Stability against breakup of a biexciton with hole masses 1.5 and 1 and electron masses 10 and 2 in a plane

Four point charges move in a continuous plane, with H = Σ pᵢ²/2mᵢ + Σᵢ<ⱼ qᵢqⱼ/rᵢⱼ and ħ = 1. Particles 1 to 4 have charges −1, −1, +1, +1 and masses 10, 2, 1.5, 1. E is the bottom of the spectrum, at zero total momentum. Labels such as 13 name groups of particles. Is there a bound state, and by how much?

All bounds are rounded outwards (lower ones down, upper ones up), with T and the required −V rounded up. Percentages come from the printed numbers and, except the first trial function's, are rounded down.

By the HVZ theorem the continuum starts at the lowest breakup into two fragments. A trial energy proves binding only against lower bounds on those. A fragment with no attraction counts as 0, and a pair with attraction −g/r and ν = 1/mᵢ + 1/mⱼ has −2g²/ν. Triples are bounded below by a verified local energy (Barta) or by their pairs. Upper bounds come from Gaussians or from their own breakups. Rounded outwards:
13: g = 1, ν = 23/30, energy [−2.6087, −2.6086]
14: g = 1, ν = 1.1, energy [−1.8182, −1.8181]
23: g = 1, ν = 7/6, energy [−1.7143, −1.7142]
24: g = 1, ν = 1.5, energy [−1.3334, −1.3333]
123: [−2.6696, −2.6543], at least 1.7% below its pair 13
124: [−1.9141, −1.8974], at least 4.3% below its pair 14
134: [−2.6498, −2.6369], at least 1.0% below its pair 13
234: [−1.7717, −1.7596], at least 2.6% below its pair 23

The breakups are:
fragments | their charges | energy
13 + 24 | 0, 0 | [−3.9421, −3.9419]
14 + 23 | 0, 0 | [−3.5325, −3.5323]
123 + 4 | −1, +1 | [−2.6696, −2.6543]
134 + 2 | +1, −1 | [−2.6498, −2.6369]
124 + 3 | −1, +1 | [−1.9141, −1.8974]
234 + 1 | +1, −1 | [−1.7717, −1.7596]
12 + 34 | −2, +2 | 0
The lowest is 13 + 24.

A first trial function is exp(−Σ aᵢⱼrᵢⱼ²), with a₁₃ = 2.7, a₁₄ = 0.0087, a₂₃ = 0.0078, a₂₄ = 0.69 and the rest zero. Its kinetic energy is Σaν ≈ (2.7 × 23/30 + 0.0087 × 1.1 + 0.0078 × 7/6 + 0.69 × 1.5) ≈ 3.12. Each ⟨1/r⟩ is √(2π/Ω), where Ω is the pair's resistance in a network of conductances aᵢⱼ: Ω₁₂ = 61.09, Ω₁₃ = 0.3698, Ω₁₄ = 61.01, Ω₂₃ = 61.11, Ω₂₄ = 1.441, Ω₃₄ = 61.03. The potential energy is 0.3207 − 4.122 − 0.3209 − 0.3207 − 2.088 + 0.3209 ≈ −6.21. The total, about −3.09, is 22% short of −3.9421.

Sums of such Gaussians, with every aᵢⱼ locally optimized as a random search adds terms, under a growing cap on their widths, give in ball arithmetic the upper bounds U. Margins are relative, and rounded down.
Gaussians | U | margin below −3.9421 | seconds
1 | −3.08 | −21.9% | 0.06
3 | −3.72 | −5.64% | 0.2
8 | −3.91 | −0.815% | 0.5
20 | −4.1424 | 5.08% | 1
60 | −4.1916 | 6.32% | 2.2
200 | −4.1977 | 6.48% | 9.6
With one Gaussian, this search didn't improve on the function above.

U first passes −3.9421 with 20 Gaussians. The system is bound, by at least 0.255. A separate splitting of H into triples gives E ≥ −5.172, so the binding energy is at most 1.24.

In the last trial state (⟨1/r⟩ is rounded so as to raise the energy, and ⟨r⟩ is uncertified):
pairs | qᵢqⱼ | ⟨1/r⟩ | ⟨r⟩ | ⟨r⟩ of the pair alone
12 | +1 | 1.6227 | 0.916 | –
13 | −1 | 4.3821 | 0.488 | 0.383
14 | −1 | 2.4519 | 0.853 | 0.550
23 | −1 | 2.3450 | 0.861 | 0.583
24 | −1 | 2.4305 | 0.796 | 0.750
34 | +1 | 1.5915 | 1.01 | –
Its potential energy is thus V ≤ −8.3953, and its kinetic energy is found to be T ≤ 3.3525/m₁ + 1.3426/m₂ + 2.9141/m₃ + 1.2487/m₄. For other masses the same state, best dilated, gives E ≤ −V²/(4T). That proves binding if it's below each breakup whose fragments don't have opposite charges, since a 1/r tail binds any that do. For example:
change | T | E ≤ | those breakups ≥ | verdict
m₁ × 0.8 | 4.2818 | −4.115 | −3.860 (13 + 24) | bound
m₁ × 1.25 | 4.1310 | −4.265 | −4.012 (13 + 24) | bound
m₂ × 0.8 | 4.3659 | −4.035 | −3.840 (13 + 24) | bound
m₂ × 1.25 | 4.0638 | −4.335 | −4.038 (13 + 24) | bound
m₃ × 0.8 | 4.6837 | −3.762 | −3.477 (13 + 24) | bound
m₃ × 1.25 | 3.8095 | −4.625 | −4.492 (13 + 24) | bound
m₄ × 0.8 | 4.5102 | −3.906 | −3.752 (13 + 24) | bound
m₄ × 1.25 | 3.9483 | −4.462 | −4.148 (13 + 24) | bound
At the original masses it's enough that −V ≥ 8.1361 > √(4 × 4.1980 × 3.9421). The repulsions add up to at most 3.215 and can only raise thresholds, so they could all be 8.0% stronger.